Consistent marginals for the spin-1 XXZ J₁–J₂ chain with single-ion anisotropy

Each site n ∈ ℤ has a spin Sₙ of length 1 (ħ = 1), and

H = Σₙ [−(SˣₙSˣₙ₊₁ + SʸₙSʸₙ₊₁) + 0.5 (SᶻₙSᶻₙ₊₁ + SˣₙSˣₙ₊₂ + SʸₙSʸₙ₊₂) − 0.25 SᶻₙSᶻₙ₊₂ + 2 (Sᶻₙ)²].

Bound the ground-state energy per site, e, by requiring a cluster's density matrix to look translation invariant.

Gaps and percentages come from the printed, rounded numbers, unless stated otherwise.

On S₁…S₄, sharing each term equally among its copies gives

K = −(1/3) (Sˣ₁Sˣ₂ + Sʸ₁Sʸ₂ + Sˣ₂Sˣ₃ + Sʸ₂Sʸ₃ + Sˣ₃Sˣ₄ + Sʸ₃Sʸ₄) + (1/6) (Sᶻ₁Sᶻ₂ + Sᶻ₂Sᶻ₃ + Sᶻ₃Sᶻ₄) + (1/4) (Sˣ₁Sˣ₃ + Sʸ₁Sʸ₃ + Sˣ₂Sˣ₄ + Sʸ₂Sʸ₄) − (1/8) (Sᶻ₁Sᶻ₃ + Sᶻ₂Sᶻ₄) + (1/2) [(Sᶻ₁)² + (Sᶻ₂)² + (Sᶻ₃)² + (Sᶻ₄)²],

whose translates add up to H. The lowest sectors of K begin at −0.528 for total Sᶻ = 0 (19 states), −0.216 for ±1 (16) and 0.265 for ±2 (10). So e ≥ −0.528 (bounds are verified and rounded outwards). Averaged over translations, the true state has the same reduced density matrix (marginal) on S₁S₂S₃ and S₂S₃S₄, and minimizing ⟨K⟩ under that condition raises the bound to −0.412. To see what matters, each row below requires one more operator to have the same mean on all its copies in the cluster. Each was picked for its gain and simplicity, from up to 13 tried at that step.

operator | copies' means in the previous optimal density matrix | e ≥ | part of the full gain so far | lost if only this row is dropped (from unrounded values)
SˣₙSˣₙ₊₁ + SʸₙSʸₙ₊₁ | 0.88, 0.05, 0.88 | −0.487 | 35% | 55%
(Sᶻₙ)²(Sᶻₙ₊₁)² | 0.057, 0.083, 0.057 | −0.455 | 63% | 14%
(Sₙ·Sₙ₊₁)² | 1.366, 1.300, 1.366 | −0.420 | 93% | 18%
(Sᶻₙ)² | 0.106, 0.144, 0.144, 0.106 | −0.415 | 97% | 2%
SˣₙSˣₙ₊₁(Sᶻₙ₊₂)² + SʸₙSʸₙ₊₁(Sᶻₙ₊₂)² | 0.005, −0.019 | −0.413 | 99% | 2%

The multipliers of these conditions add terms that cancel between translates. Rounded, they give the certificate

K′ = −0.05 (Sˣ₁Sˣ₂ + Sʸ₁Sʸ₂) − (Sˣ₂Sˣ₃ + Sʸ₂Sʸ₃) + 0.05 (Sˣ₃Sˣ₄ + Sʸ₃Sʸ₄) + 0.15 Sᶻ₁Sᶻ₂ + 0.2 Sᶻ₂Sᶻ₃ + 0.15 Sᶻ₃Sᶻ₄ + 0.25 (Sˣ₁Sˣ₃ + Sʸ₁Sʸ₃) + 0.25 (Sˣ₂Sˣ₄ + Sʸ₂Sʸ₄) − 0.125 Sᶻ₁Sᶻ₃ − 0.125 Sᶻ₂Sᶻ₄ + 0.25 (Sᶻ₁)² + 0.35 (Sᶻ₂)² + 0.75 (Sᶻ₃)² + 0.65 (Sᶻ₄)² − 0.3 (Sᶻ₁)²(Sᶻ₂)² + 0.95 (Sᶻ₂)²(Sᶻ₃)² − 0.65 (Sᶻ₃)²(Sᶻ₄)² + 0.25 (S₁·S₂)² − 0.8 (S₂·S₃)² + 0.55 (S₃·S₄)² + 0.15 [Sˣ₁Sˣ₂(Sᶻ₃)² + Sʸ₁Sʸ₂(Sᶻ₃)²] − 0.15 [Sˣ₂Sˣ₃(Sᶻ₄)² + Sʸ₂Sʸ₃(Sᶻ₄)²].

The lowest sectors of K′ begin at −0.4202 for total Sᶻ = 0, −0.416 for ±1 and −0.390 for ±2. So e ≥ −0.421. The last row's −0.413 uses the multipliers before rounding, and the full −0.412 uses all the conditions, in separate certificates.

Matrix-product states of bond dimension χ give e ≤ −0.239 (χ = 2), −0.376 (χ = 4) and −0.385 (χ = 8 to 32). The best product state found has −0.083, so the correlation energy is about 0.302. The table's three lower bounds impose no condition, equal means for the terms of H, and equal marginals. The gap from the third to −0.385 is given relative to the correlation energy.

cluster | states | no condition | terms of H | marginals | gap | time
S₁S₂S₃ | 27 | −0.545 | −0.539 | −0.539 | 51% | 0.07 s
S₁…S₄ | 81 | −0.528 | −0.455 | −0.412 | 8.9% | 0.1 s
S₁…S₅ | 243 | −0.480 | −0.406 | −0.400 | 5.0% | 0.3 s

Hence −0.400 ≤ e ≤ −0.385. The lower bound comes from the marginals on S₁…S₅, by a separate certificate that is not printed. On S₁…S₅, operators outside H close 29% of the gap left at −0.406.

uncertified mean | optimum on 4 spins | on 5 | trial state
SˣₙSˣₙ₊₁ + SʸₙSʸₙ₊₁ | 0.549 | 0.460 | 0.532
SᶻₙSᶻₙ₊₁ | −0.051 | −0.040 | −0.049
SˣₙSˣₙ₊₂ + SʸₙSʸₙ₊₂ | −0.162 | −0.271 | −0.104
SᶻₙSᶻₙ₊₂ | −0.007 | −0.013 | −0.004
(Sᶻₙ)² | 0.121 | 0.107 | 0.111
(Sᶻₙ)²(Sᶻₙ₊₁)² | 0.056 | 0.045 | 0.054
(Sₙ·Sₙ₊₁)² | 1.345 | 1.398 | 1.365
SˣₙSˣₙ₊₁(Sᶻₙ₊₂)² + SʸₙSʸₙ₊₁(Sᶻₙ₊₂)² | −0.001 | −0.017 | 0.010

The optimum has entropy 0.35 bits on S₁…S₄ but 0.83 on S₁S₂S₃, a drop that no translation-invariant state can have. On S₁…S₅ the drop is 0.60 bits.

With coefficient g on O = (Sᶻₙ)², equal marginals within S₁…S₅ and freshly optimized trial states with χ ≤ 16 give:

g | e ≥ | e ≤ | product state | gap | ⟨O⟩ at the optimum | in the trial state
0.5 | −0.726 | −0.701 | −0.521 | 14% | 0.672 | 0.652
1 | −0.548 | −0.537 | −0.333 | 5.4% | 0.200 | 0.206
2 | −0.400 | −0.385 | −0.083 | 5.0% | 0.107 | 0.111
3 | −0.314 | −0.298 | 0.000 | 5.4% | 0.069 | 0.068
4 | −0.256 | −0.242 | 0.000 | 5.8% | 0.048 | 0.046